Partition function of an Ising spin glass on a Möbius ladder of 9 rungs

Spins σ = ±1 on sites a to r have H = −ΣJσσ′ over 27 bonds.
J = 1: ar, hq, lm, no, op
J = −1: aj, bk, cl, de, dm, ef, fo, jk
J = 2: cd, en, gp, hi, ij, mn
J = −2: ab, bc, fg, gh, ir, kl, pq, qr
Bound ln Z at kT = 2.

Bounds are rounded outwards (lower ones down, upper ones up), and the gaps between them come from the printed numbers.

As a trial state, keep only the tree ab, aj, bc, bk, cd, dm, en, fg, fo, gp, hi, ij, ir, kl, mn, pq, qr. Correlations multiply along it, with t₁ = tanh(1/2) = 0.4621 and t₂ = tanh(1) = 0.7616, so the other bonds' J⟨σσ⟩ are: ar via ji, t₁t₂²; cl via bk, t₁t₂²; de via mn, t₁t₂²; ef via nmdcbajirqpg, −t₁²t₂¹¹; gh via pqri, 2t₂⁵; hq via ir, t₂³; jk via ab, t₁²t₂; lm via kbcd, t₁²t₂³; no via mdcbajirqpgf, −t₁³t₂¹⁰; op via fg, t₁t₂². Gibbs–Bogoliubov adds (t₁²t₂ + 4t₁t₂² + t₂³ + t₁²t₂³ + 2t₂⁵ − t₁³t₂¹⁰ − t₁²t₂¹¹)/T to 18 ln 2 + 13 ln cosh(1) + 4 ln cosh(1/2), so ln Z ≥ 19.729. Retuning the tree's correlations gives 20.693, with bk moving most, to −0.91.

If a random tree contains each bond with probability ρ, then H is the mean of tree models with couplings J/ρ, and convexity bounds ln Z from above. With the two trees
ab, bc, bk, dm, ef, fg, gh, hi, ir, jk, kl, lm, mn, no, op, pq, qr
ab, aj, ar, bc, cd, cl, de, en, fg, fo, gp, hi, hq, ij, kl, mn, pq
equally likely, ln Z ≤ 18 ln 2 + (27/2) ln cosh(1) + (7/2) ln cosh(2) ≤ 22.971. Weighting all spanning trees by Π|J| makes ρ = |J| times the effective resistance: it runs from about 0.41 on hq to about 0.77 on cd. The unrounded values give 22.799.

Any n sites can hold Σρ ≤ n − 1, and within that limit the best ρ evens out |J|/ρ. Taking the densest part each time, and then contracting it, gives the bonds among g, h, i, p, q, r, with Σ|J| = 13 for five tree bonds; then the rest, with Σ|J| = 28 for twelve tree bonds. So ln Z ≤ 18 ln 2 + 5 ln cosh(13/10) + 12 ln cosh(7/6) ≤ 22.663, whatever the signs.

Splitting Z by the relative signs of some spins merges them into one, which feels the sum of their fields. Each line bounds one branch's ln Z with its own best ρ, after any constant ΣJσσ′/T among the merged spins.
e = m: field −2d − f + l + 4n; 17 ln 2 + ln cosh(2) + 5 ln cosh(13/10) + 10 ln cosh(6/5) ≤ 22.438
e = −m: field −f − l; 17 ln 2 + 5 ln cosh(13/10) + 6 ln cosh(13/12) + 4 ln cosh(1) + ln cosh(1/2) ≤ 20.024
e = m = c: field −2b − f + 4n; 16 ln 2 + ln cosh(2) + 5 ln cosh(13/10) + 6 ln cosh(7/6) + 2 ln cosh(1) ≤ 20.072
e = m = −c: field 2b − 4d − f + 2l + 4n; 16 ln 2 + 2 ln cosh(2) + 5 ln cosh(13/10) + 8 ln cosh(5/4) ≤ 22.219
e = −m = c: field −2b + 2d − f − 2l; 16 ln 2 + 5 ln cosh(13/10) + 7 ln cosh(17/14) + 2 ln cosh(1) + ln cosh(1/2) ≤ 19.710
e = −m = −c: field 2b − 2d − f; 16 ln 2 + 5 ln cosh(13/10) + 5 ln cosh(11/10) + 4 ln cosh(1) + ln cosh(1/2) ≤ 18.898
The table sums Z over these branches and those of further splits, giving each its own retuned tree for the lower bound. The spins are picked greedily for the upper bound, in an untimed search. Gaps are relative to ln Z − 18 ln 2, which by enumeration is 8.770.
spins merged | ln Z ≥ | ln Z ≤ | gap | time
em | 20.779 | 22.524 | 20% | 0.2 s
emc | 20.774 | 22.430 | 19% | 0.4 s
emck | 20.999 | 22.355 | 15% | 0.6 s
emcka | 21.068 | 22.245 | 13% | 1 s
emckai | 21.145 | 22.179 | 12% | 2 s
emckaig | 21.200 | 21.723 | 6.0% | 3 s
emckaigo | 21.222 | 21.468 | 2.8% | 5 s

Of nine rings of 4 bonds, none is frustrated. Enumeration gives the levels −37 (×2), −35 (×16), −33 (×14), −31 (×34), … and ln Z = 21.247. Bethe's choice ρ = 1 gives 20.111, which the bounds already show to be too low. At other temperatures, without branching, ln Z is bounded as follows.
T | tree ≥ | exact | reweighted ≤
8 | 12.91 | 13.02 | 13.24
4 | 14.28 | 14.70 | 15.41
1 | 38.20 | 38.51 | 41.84
1/2 | 74.78 | 74.83 | 82.70